A Delsarte–Yudin test of a cyclic code of length 14 and dimension 7 over GF(2) as a ground state of 1/r on S¹³

N = 128 classical particles lie on the unit sphere in ℝ¹⁴, and r is the chord between two. The energy E sums 1/r over all 8128 pairs, and E₀ is its minimum. The candidate is the sequences of length 14 over GF(2) that obey the linear recurrence with characteristic polynomial z⁷ + z⁶ + z⁵ + z⁴ + z + 1, with each symbol replaced by ±1 and the whole vector normalized.

Bounds are rounded outwards (lower ones down, upper ones up). Unlike other decimals, differences from a bound (also as percentages) use its printed value.

Words that differ in w places have the inner product 1 − (1/7)w. The code is linear, and listing it gives each word's partners as 14 at w = 4, 49 at w = 6, 49 at w = 8, 14 at w = 10, 1 at w = 14.

With t = x·y = 1 − r²/2, a pair has f(t) = 1/(2 − 2t)^(1/2). The zonal polynomials of S¹³ are P₁ = t, P₂ = (14t² − 1)/13, P₃ = (16t³ − 3t)/13, P₄ = (96t⁴ − 32t² + 1)/65, P₅ = (24t⁵ − 12t³ + t)/13, … Decimals are calculated from unrounded values, and then rounded.
t | partners n | f | P₂ | P₃ | P₄ | P₅
−1 | 1 | 0.5 | 1 | −1 | 1 | −1
−3/7 | 14 | 0.591608 | 11/91 | 9/4459 | −787/31213 | 2841/218491
−1/7 | 49 | 0.661438 | −5/91 | 131/4459 | 929/156065 | −1837/218491
1/7 | 49 | 0.763763 | −5/91 | −131/4459 | 929/156065 | 1837/218491
3/7 | 14 | 0.935414 | 11/91 | −9/4459 | −787/31213 | −2841/218491
So E/N = ½ Σ n f = 45.8566. The candidate's structure factors S_k = 1 + Σ n P_k are S₁ = 0, S₂ = 0, S₃ = 0, S₄ = 41856/22295, S₅ = 0, so it's a 3-design. Any configuration's S_k are sums of squares, and for h = Σ c_k P_k,
2E/N = 128c₀ − h(1) + Σ n (f − h) + Σ_(k≥1) c_k S_k.
A bound needs h ≤ f and c₁, c₂, … ≥ 0.

In an ideal 4-design, the 127 partners would have Σt = −1, Σt² = 57/7, Σt³ = −1, Σt⁴ = 5/7. Radau quadrature puts them at −1 and the roots of 400t² + 41t − 25, that is at −1, −0.3064, 0.2039, with weights 0.12, 52.42, 74.46. Let h touch f nearby. The divided differences of f at −1, −1/3, −1/3, 1/5, 1/5 are
order 0: 0.5, 0.612372, 0.612372, 0.790569, 0.790569
order 1: 0.168559, 0.22964, 0.334119, 0.494106
order 2: 0.0916215, 0.195899, 0.299975
order 3: 0.0868982, 0.195141
order 4: 0.0902026
Newton's products expand as
t + 1 = 1 + P₁
(t + 1)(t + 1/3) = 17/42 + (4/3) P₁ + (13/14) P₂
(t + 1)(t + 1/3)² = 29/126 + (139/144) P₁ + (65/42) P₂ + (13/16) P₃
(t + 1)(t + 1/3)²(t − 1/5) = 11/480 + (83/360) P₁ + (13/18) P₂ + (143/120) P₃ + (65/96) P₄
So h = 0.727711 + 0.395398 P₁ + 0.284709 P₂ + 0.178096 P₃ + 0.0610747 P₄. The slack f − h = (t + 1)(t + 1/3)²(t − 1/5)² f⁽⁵⁾(ξ)/120 is nonnegative, like every derivative of f. Hence E₀/N ≥ (128c₀ − h(1))/2 ≈ (128 × 0.727711 − 1.64699)/2, and
45.750 ≤ E₀/N ≤ 45.857.

These bounds differ by 0.107, which is 23% of the 0.469 saved over random positions. Of the slack, 0.8% comes from t = −3/7, 6.0% from t = −1/7, 1.8% from t = 1/7, 37.6% from t = 3/7 and 53.8% from S₄. The candidate is not a ground state: numerical descent reaches a verified E/N ≤ 45.769, which is below the candidate's E/N by 0.0876, or 82% of the gap. So 45.750 ≤ E₀/N ≤ 45.769.

Lower degrees give 44.7 (degree 1, contacts at −0.008), 45.34 (degree 2, contacts at −1, 0.057) and 45.74 (degree 3, contacts at −0.315, 0.2).